Raising a lower bound with batches of operators: 5 electrons in 6 orbitals of H₂B···H···CH₂CH=CH₂ with H1 1.86 Å from B and 1.13 Å from C5

The reacting complex H₂B···H···CH₂CH=CH₂, with H1 1.86 Å from B and 1.13 Å from C5, in a straight line. Bond lengths in Å: C5–H8 1.09. We keep 5 electrons in 6 localized ROHF/6-31G orbitals of the doublet, and freeze the other 26. Filled in the mean field: 1 = σ(H1–C5), 2 = σ(C5–H8). Half filled: 3 = sp(B). Empty: 4 = p(B), 5 = σ*(C5–H8), 6 = σ*(H1–C5).

Let a_p and b_p remove an up and a down electron from orbital p, and E_pq = a_p†a_q + b_p†b_q. Then H = Σ h_pq E_pq + ½ Σ (pq|rs) (E_pq E_rs − δ_qr E_ps) is defined by these rounded integrals, with h_pq = h_qp and (pq|rs) = (qp|rs) = (rs|pq). Any others are set to zero. That can drop small repulsion integrals, apart from their mean field, which we add to h. With that and the rounding, this H is only a model of the active space. Energies are in millihartree.
h11 = −2377, h22 = −2308, h33 = −1363, h44 = −1060, h55 = −1451, h66 = −1448, h12 = −142, h13 = 141, h15 = −50, h16 = 41, h23 = 34, h25 = −189, h26 = 69, h35 = 25, h36 = −227, h45 = −7, h46 = 2, h56 = −5
(11|11) = 646, (11|22) = 397, (11|33) = 323, (11|44) = 232, (11|55) = 404, (11|66) = 617, (22|22) = 674, (22|33) = 210, (22|44) = 157, (22|55) = 628, (22|66) = 398, (33|33) = 481, (33|44) = 417, (33|55) = 210, (33|66) = 342, (44|44) = 481, (44|55) = 156, (44|66) = 252, (55|55) = 633, (55|66) = 406, (66|66) = 635
(12|12) = 18, (13|13) = 40, (15|15) = 19, (16|16) = 150, (25|25) = 157, (26|26) = 18, (34|34) = 39, (36|36) = 43, (56|56) = 18
(11|12) = 22, (11|13) = −66, (11|16) = 43, (11|23) = −10, (11|25) = 90, (11|26) = −27, (11|36) = 64, (22|12) = 24, (22|13) = −62, (22|15) = 25, (22|16) = −76, (22|26) = −15, (22|35) = −11, (22|36) = 67, (33|13) = 50, (33|16) = 37, (33|23) = −13, (33|25) = 25, (33|36) = −55, (44|13) = 48, (44|16) = 28, (44|23) = −11, (44|25) = 10, (44|36) = −66, (55|12) = 16, (55|13) = −65, (55|15) = 18, (55|16) = −82, (55|25) = −12, (55|26) = −10, (55|36) = 70, (66|12) = 15, (66|13) = −50, (66|16) = 60, (66|25) = 94, (66|26) = −22, (66|36) = 57
(12|15) = 16, (12|26) = −16, (12|56) = −14, (13|16) = 35, (13|25) = −23, (13|36) = −32, (15|26) = −14, (15|56) = −16, (16|25) = −34, (16|36) = −25, (25|36) = 24, (26|56) = 16, (34|46) = −12

E₀ is the lowest energy of this finite-basis H for 5 electrons with total spin 1/2. ⟨H⟩ is linear in the moments γ_pq = ⟨E_pq⟩ and Γ(pq|rs) = ⟨E_pq E_rs⟩ − δ_qr γ_ps, the spin-free one- and two-electron reduced density matrices (RDMs). As H is real, we can take the state to be real, with γ_pq = γ_qp and Γ(pq|rs) = Γ(rs|pq) = Γ(qp|sr). Minimizing ⟨H⟩ over all values of the moments that meet a chosen set of necessary conditions is a semidefinite program, and gives a lower bound (the variational 2-RDM method, or bootstrap).

Our operators are the excitations E_pq, the triplet excitations M_pq = √6 b_p†a_q, the singlet pairs S_pq = b_q a_p + b_p a_q, the triplet pairs T_pq = √6 a_q a_p, the hole pairs S† and T†, and c_p = √2 a_p and c†. The square roots only clear fractions. Averaging a state over all directions of its spin leaves γ and Γ unchanged, so we always do so, for trial states too. Then γ and Γ determine the averages of our operators' products.

The N-representability conditions that we impose are:
- Sum rules, two for the number of electrons and one for the total spin: Σ γ_pp = 5, Σ_r Γ(pq|rr) = 4γ_pq and Σ Γ(pq|qp) = −4.
- Box bounds: 0 ≤ γ_pp ≤ 2, 0 ≤ Γ(pp|qq) ≤ 4, and any other γ is within ±1 and Γ within ±2.
- ⟨A†A⟩ ≥ 0 for each single operator A above.
- The square O†O has ⟨O†O⟩ ≥ 0 for every real combination O of the operators in a chosen basis, so that their moment matrix ⟨A†B⟩ is positive semidefinite. It has a block for each type of operator, and the constant 1 counts as type E. Complete blocks give the P (S, T), Q (S†, T†) and G (E, M) conditions.

This H is small enough to diagonalize, so we do that first. To make a trial state, we take the main kets of the exact lowest state, and optimize and round their amplitudes. This trial state, which we don't normalize, gives an upper bound. In its kets, pq creates the singlet pair a_p†b_q† + a_q†b_p†, pp creates a_p†b_p†, and a lone p creates a_p†.
ψ = 200|11 22 3⟩ − 18|11 55 3⟩ − 16|22 66 3⟩ − 7|22 36 1⟩ + 5|22 33 6⟩ − 4|16 22 3⟩ − 3|22 66 1⟩ − 3|25 33 1⟩ − 2|11 25 6⟩ − 2|12 56 3⟩ + 2|55 66 3⟩ − |11 66 3⟩ + |16 25 3⟩ − |22 55 3⟩
Its energy is U ≈ −6867.284, and its correlation energy, counted from its first ket, is 32. The orbitals hold 1.98, 1.98, 1.00, 0.00, 0.02 and 0.02 electrons. By the gap we mean U minus the lower bound, and by a gain or loss a rise or fall of the lower bound. We also solve with complete blocks beforehand, and use that bound and E₀ to judge our progress and decide when to stop.

We start from the 100 operators that come nearest to annihilating ψ, and add 9 by a quick search that, after each solve, takes the candidate with the highest estimated gain per operator. That gives this basis:
Block E: all but the constant, E11, E31, E32, E41, E42, E43, E51, E53, E61 and E62
Block M: all but M31, M32, M33, M41, M42, M43, M51, M52, M53, M62 and M63
Block S: all but S11, S12, S13 and S23
Block S†: all but S34†, S35†, S44†, S45†, S46† and S56†
Block T: all but T12, T13 and T23
Block T†: all but T34†, T35†, T36†, T45†, T46† and T56†
Block c: c4, c5, c6
Block c†: c1†, c2†
The bound is then −6896.26.

For a large molecule, one solve for each operator is too slow, so here we add batches of up to 5. A candidate is an operator or small group that would give its block a negative eigenvalue at the minimizer, and its square is that of the lowest eigenvector. In each round we shortlist up to 80 candidates, by cheap estimates that use ψ. Choices are made before rounding, and ties or very near ties are broken arbitrarily. Gains, losses and computed bounds follow from the rounded gaps, so a very small gain or loss shows as zero. Moments, matrix entries, weights and other diagnostics are each rounded from unrounded values, so they can disagree in the last digits, or show as zero when small. Numbers are computed in floating point unless they are called proved. Proved bounds are rounded outwards, and the windows between them come from the printed numbers, as do percentages. By the minimizer we mean the optimal moments, taken near their analytic centre if they aren't unique.

If a square averages to −v at the minimizer, forcing it up to zero should raise the bound by about kv²/2, where k is its stiffness. A new operator often gains more than that, since it allows other squares too. One extra solve gives the stiffness of every square: 1/k = gᵀ(∇²Φ)⁻¹g, where g is the gradient of that average with respect to the independent moments, and Φ = −μ Σ log det is the interior-point solver's barrier, summed over the blocks and scalar inequalities, at the central path's point with μ = gap/200.

Candidates can overlap, if they push the minimizer the same way. With C_ij = g_iᵀ(∇²Φ)⁻¹g_j, the overlap of two is C_ij/√(C_ii C_jj), and a batch's joint estimate is the maximum of w·v − wᵀCw/2 over weights w ≥ 0. We fill batches in several ways: by violation per operator, by estimate per operator, by whatever adds most to the joint estimate per operator, and by estimate within each of the two most promising blocks, if that gives a full batch that is new. To offset the factors √6, we divide the violations in blocks M, T and T† by 3 before comparing them. We then solve again for each batch and keep the best. The gains of single candidates and pairs are shown only for comparison, and the pairs are mostly those with the lowest and highest overlaps.

The dual solution is a certificate: it writes ⟨H⟩ as the bound plus nonnegative terms, such as weighted squares. A term's slack is its value in ψ, so the slacks add up to the gap and show where the bound, or ψ, falls short. In a tight certificate, an operator's square can therefore have a large weight only if the operator nearly annihilates ψ. A certificate's split into squares isn't unique, so squares that we quote in different places can come from different splits.

Round 1. The gap is 28.98.
Terms with most slack, taking at most one from each block: the square of E13 + 0.97 E16 + 0.82 E33 + 0.7 E44 + … with weight 93 has 12; the square of M16 − 0.45 M25 − 0.17 M61 + 0.1 M66 + … with weight 93 has 6.
The off-diagonal moments that lower the minimizer's energy most, relative to ψ, are γ36 = 0.05 (0.00 in ψ; coefficient −454 in ⟨H⟩, counting every term with this moment), Γ(16|16) = −0.26 (−0.16 in ψ; coefficient 150 in ⟨H⟩), Γ(16|25) = 0.25 (0.04 in ψ; coefficient −68 in ⟨H⟩) and Γ(13|36) = 0.26 (0.06 in ψ; coefficient −64 in ⟨H⟩).
The candidates in any of the batches:
add | lowest eigenvector of the enlarged matrix | eigenvalue −v | eigenvector's square in ψ | k | kv²/2 | gain
1 | 0.4 E44 − 0.4 E66 + 0.4 E55 − 0.6 + … | −0.0086 | 0.0071 | 13000 | 0.48 | 2.62
E11 | 0.6 E66 + 0.4 E11 − 0.3 E44 − 0.3 E55 + … | −0.027 | 0.0046 | 4000 | 1.5 | 2.62
E31 | 0.8 E36 + 0.5 E25 + 0.3 E26 − 0.3 E31 + … | −0.085 | 0.056 | 330 | 1.2 | 5.73
E51 | 0.8 E26 − 0.4 E15 − 0.3 E35 − 0.06 E51 + … | −0.0064 | 0.012 | 810 | 0.02 | 0.27
E61 | 0.7 E25 − 0.7 E16 − 0.2 E23 − 0.2 E61 + … | −0.065 | 0.039 | 1100 | 2.3 | 6.22
M41 | 0.9 M16 − 0.4 M25 − 0.2 M11 + 0.002 M41 + … | −0.000030 | 0.047 | 3600 | <0.01 | 0.00
S11 | 0.9 S66 + 0.3 S55 + 0.1 S11 + 0.1 S36 + … | −0.074 | 0.015 | 1400 | 3.8 | 3.93
S13 | 0.8 S36 − 0.4 S55 − 0.3 S13 − 0.3 S33 + … | −0.078 | 0.052 | 190 | 0.58 | 2.18
S56† | S12† − 0.2 S56† − 0.1 S23† − 0.1 S11† + … | −0.052 | 0.042 | 36 | 0.05 | 2.79
Some pairs of them:
one | other | overlap | gain from both
1 | E11 | 0.76 | 2.62
1 | E61 | 0.08 | 8.46
E11 | M41 | −0.24 | 2.62
E31 | E61 | 0.48 | 13.55
The batches:
filled by | candidates | sum of estimates | joint estimate | gain
most violated | E31; S13; S11; E61; S56† | 7.93 | 5.6 | 19.41
highest estimates | S11; E61; E11; E31; S13 | 9.38 | 5.8 | 17.09
best joint estimate | S11; E31; E61; E11; M41 | 8.8 | 5.9 | 16.90
block E only | E61; E11; E31; 1; E51 | 5.50 | 3.9 | 19.21
We keep E31, E61, S11, S13 and S56†. To see why E16 and E61 go together, note that E16|22 66 3⟩ = E61|11 22 3⟩. These kets have amplitudes −16 and 200 in ψ, so they cancel in E16 + 0.08 E61. Its square averages to 0.0017 in ψ, against 0.014 for E16 alone.

Round 2. The gap is 9.57.
Slack in each block or other part of the certificate, leaving out any that rounds to zero: E 3.2, M 1.9, S 1.5, S† 2.0, T 0.6, T† 0.4.
Terms with most slack: the square of E13 − 0.86 E25 − 0.81 E36 + 0.8 E16 + … with weight 67 has 1.9; the square of M16 − 0.25 M25 + 0.24 M36 − 0.23 M13 + … with weight 69 has 1.4; the square of S12† − 0.21 S11† + 0.21 S15† − 0.17 S16† + … with weight 97 has 1.2.
Off the diagonal, the energy is lowered most by Γ(13|22) = 0.08 (0.01 in ψ; coefficient −124 in ⟨H⟩), Γ(13|36) = 0.17 (0.06 in ψ; coefficient −64 in ⟨H⟩) and γ36 = 0.018 (0.003 in ψ; coefficient −454 in ⟨H⟩).
The candidates in any of the batches:
add | eigenvector | −v | in ψ | k | kv²/2 | gain
1 | 0.4 E44 + 0.4 E22 − 0.2 E35 − 0.6 + … | −0.0029 | 0.0030 | 16000 | 0.07 | 1.05
E11 | 0.5 E22 − 0.5 E11 − 0.4 E66 + 0.4 E44 + … | −0.013 | 0.0046 | 3300 | 0.28 | 1.05
E51 | 0.9 E26 + 0.2 E56 − 0.2 E15 − 0.07 E51 + … | −0.0071 | 0.0086 | 450 | 0.01 | 0.35
E53 | 0.8 E26 + 0.3 E33 + 0.3 E56 − 0.07 E53 + … | −0.0045 | 0.0061 | 210 | <0.01 | 0.09
E62 | 0.9 E15 + 0.3 E35 + 0.2 E16 − 0.07 E62 + … | −0.0064 | 0.011 | 2700 | 0.06 | 0.25
M33 | 0.9 M16 − 0.2 M25 + 0.2 M66 + 0.1 M33 + … | −0.027 | 0.024 | 4.3 | <0.01 | 1.45
M51 | 0.6 M16 − 0.6 M26 − 0.3 M13 − 0.03 M51 + … | −0.0021 | 0.013 | 2400 | 0.01 | 0.04
M52 | 0.7 M25 − 0.7 M16 − 0.2 M36 − 0.1 M52 + … | −0.056 | 0.022 | 35 | 0.05 | 2.15
M53 | 0.8 M55 − 0.3 M16 − 0.3 M11 + 0.03 M53 + … | −0.0018 | 0.0090 | 1300 | <0.01 | 0.04
M62 | 0.7 M66 − 0.5 M22 − 0.3 M16 − 0.015 M62 + … | −0.00092 | 0.0084 | 5100 | <0.01 | 0.02
M63 | 0.5 M16 − 0.5 M13 + 0.5 M66 − 0.05 M63 + … | −0.0052 | 0.027 | 1800 | 0.02 | 0.20
S12 | 0.9 S56 + 0.2 S35 + 0.2 S55 − 0.1 S12 + … | −0.018 | 0.011 | 13 | <0.01 | 0.91
S46† | 0.9 S12† + 0.3 S15† + 0.3 S23† − 0.003 S46† + … | −0.000020 | 0.010 | 6800 | <0.01 | 0.00
T13 | 0.9 T36 + 0.3 T16 − 0.1 T35 − 0.06 T13 + … | −0.0092 | 0.028 | 1800 | 0.08 | 0.11
Some pairs of them:
one | other | overlap | gain from both
E51 | S12 | −0.94 | 0.94
E53 | M33 | 0.94 | 1.75
E62 | M53 | 0.02 | 0.28
M52 | S12 | 0.99 | 2.31
The batches:
filled by | candidates | sum of estimates | joint estimate | gain
most violated | M52; S12; E11; M33; E51 | 0.34 | 1.0 | 4.87
highest estimates | E11; T13; 1; E62; M52 | 0.54 | 0.35 | 2.86
best joint estimate | E11; M52; E51; M63; S46† | 0.36 | 1.0 | 2.99
block E only | E11; 1; E62; E51; E53 | 0.42 | 0.30 | 1.38
block M only | M52; M63; M51; M62; M53 | 0.08 | 0.08 | 2.33
We keep E11, E51, M33, M52 and S12. The sum E11 + E66 counts the electrons in σ(H1–C5) and σ*(H1–C5) together, and that number fluctuates much less than its parts: its variance is 0.0017 in ψ, against 0.031 for E11 alone. The new certificate has E11 in the square of E25 − 0.81 E22 − 0.79 E55 + 0.76 E66 + 0.76 E11 + …, with weight 78.

Round 3. The gap is 4.70.
Terms with most slack: the square of E25 − 0.72 E16 + 0.45 E65 − 0.42 E12 + … with weight 96 has 0.9; the square of M16 + 0.18 M66 + 0.1 M11 − 0.09 M61 + … with weight 143 has 0.7.
The candidates in any of the batches:
add | eigenvector | −v | in ψ | k | kv²/2 | gain
E32 | 0.6 E15 − 0.5 E16 − 0.4 E35 + 0.05 E32 + … | −0.0025 | 0.0041 | 4900 | 0.02 | 0.07
E41 | 0.7 E25 + 0.4 E16 − 0.3 E26 − 0.002 E41 + … | −0.0000062 | 0.0017 | 32000 | <0.01 | 0.00
E42 | 0.9 E25 − 0.2 E24 − 0.1 E14 + 0.002 E42 + … | −0.000010 | 0.00090 | 240000 | <0.01 | 0.00
E53 | 0.5 E33 + 0.5 E26 + 0.3 E13 − 0.07 E53 + … | −0.0053 | 0.0066 | 2900 | 0.04 | 0.18
E62 | 0.6 E26 − 0.6 E35 − 0.5 E15 + 0.03 E62 + … | −0.0016 | 0.0058 | 1800 | <0.01 | 0.07
M31 | 0.8 M16 − 0.4 M11 + 0.3 M25 − 0.05 M31 + … | −0.0061 | 0.0060 | 9000 | 0.17 | 0.49
M32 | 0.7 M22 − 0.4 M66 + 0.3 M55 − 0.015 M32 + … | −0.00055 | 0.0051 | 9900 | <0.01 | 0.01
M51 | 0.5 M11 + 0.5 M16 − 0.4 M26 − 0.016 M51 + … | −0.00067 | 0.0055 | 10000 | <0.01 | 0.01
M53 | 0.9 M55 + 0.3 M22 − 0.3 M11 + 0.04 M53 + … | −0.0046 | 0.0083 | 2700 | 0.03 | 0.09
M62 | 0.8 M16 − 0.4 M25 + 0.4 M66 + 0.012 M62 + … | −0.00039 | 0.0055 | 5700 | <0.01 | 0.01
M63 | 0.6 M16 + 0.5 M25 − 0.5 M66 + 0.03 M63 + … | −0.0019 | 0.0062 | 920 | <0.01 | 0.05
S23 | 0.6 S25 + 0.5 S66 + 0.4 S33 + 0.05 S23 + … | −0.0025 | 0.0050 | 260 | <0.01 | 0.04
S35† | 0.9 S33† + 0.4 S13† + 0.1 S23† − 0.09 S35† + … | −0.0074 | 0.010 | 230 | 0.01 | 0.04
T23 | T25 + 0.2 T56 − 0.09 T26 + 0.05 T23 + … | −0.0065 | 0.0077 | 1300 | 0.03 | 0.10
T35† | 0.8 T25† − 0.5 T16† − 0.3 T13† − 0.013 T35† + … | −0.00017 | 0.0018 | 13000 | <0.01 | 0.00
Some pairs of them:
one | other | overlap | gain from both
E53 | T23 | 0.46 | 0.18
E62 | M63 | 0.86 | 0.12
M53 | T23 | 0.74 | 0.11
M62 | M63 | −0.79 | 0.06
The batches:
filled by | candidates | sum of estimates | joint estimate | gain
most violated | S35†; E53; S23; E32; T23 | 0.10 | 0.06 | 0.29
highest estimates | M31; E53; M53; T23; E32 | 0.29 | 0.21 | 0.82
best joint estimate | M31; E53; T35†; T23; M62 | 0.24 | 0.22 | 0.75
block M only | M31; M53; M51; M63; M32 | 0.20 | 0.19 | 0.93
block E only | E53; E32; E62; E42; E41 | 0.06 | 0.06 | 0.35
We keep M31, M32, M51, M53 and M63. Note that M26|12 56 3⟩ = M51|11 22 3⟩ and M26|16 25 3⟩ = −M51|11 22 3⟩. In ψ, |12 56 3⟩, |16 25 3⟩ and |11 22 3⟩ have amplitudes −2, 1 and 200, so they cancel in M26 + 0.015 M51. Its square averages to 0.0010 in ψ, against 0.0024 for M26 alone.

With 15 operators added, the bound is −6871.05 and the gap is 3.77. We stop here, because little is left to gain in this way.

To judge what completing one block would gain, we can add up kv²/2 over the negative eigenvectors that it would have at the last minimizer:
block | lowest eigenvalue | Σ kv²/2 | gain
E | −0.0030 | 0.04 | 0.22
M | −0.0059 | 0.05 | 0.12
S | −0.00065 | <0.01 | 0.01
S† | −0.00090 | <0.01 | 0.01
T | −0.00067 | 0.01 | 0.02
T† | −0.00016 | <0.01 | 0.00
Completing every block, which gives all of P, Q and G, would leave a gap of 3.51. Adding the T1 and T2 conditions as well, ⟨O†O + OO†⟩ ≥ 0 for every cubic O, would leave 0.608.

The sum-of-squares certificate for the conditions that we chose, rounded to rational numbers and verified in exact arithmetic, proves E₀ ≥ −6871.06. These are some of its main squares:
weight | operator | slack
440 | E25 + 0.11 E66 − 0.11 E16 + 0.1 E11 + … | 0.38
236 | M16 − 0.1 M66 − 0.09 M61 − 0.08 M11 + … | 0.35
146 | E33 + 0.91 E44 + 0.57 E13 − 0.56 E36 + … | 0.33
68 | E66 + E11 − E22 − 0.98 E55 + … | 0.29
66 | S22† + 0.25 S11† + 0.17 S25† + 0.1 S55† + … | 0.14
58 | S55 + 0.24 S66 + 0.16 S25 + 0.1 S22 + … | 0.11
The sum E11 + E66 counts the electrons in σ(H1–C5) and σ*(H1–C5) together, and that number fluctuates much less than its parts: its variance is 0.0017 in ψ, against 0.030 for E66 alone.

With the trial state, we have proved −6871.06 ≤ E₀ ≤ −6867.28, a window of 3.78, or 12% of ψ's correlation energy. Our earlier diagonalization gave E₀ ≈ −6867.75, so the lower bound is off by 3.31 and the upper by 0.47.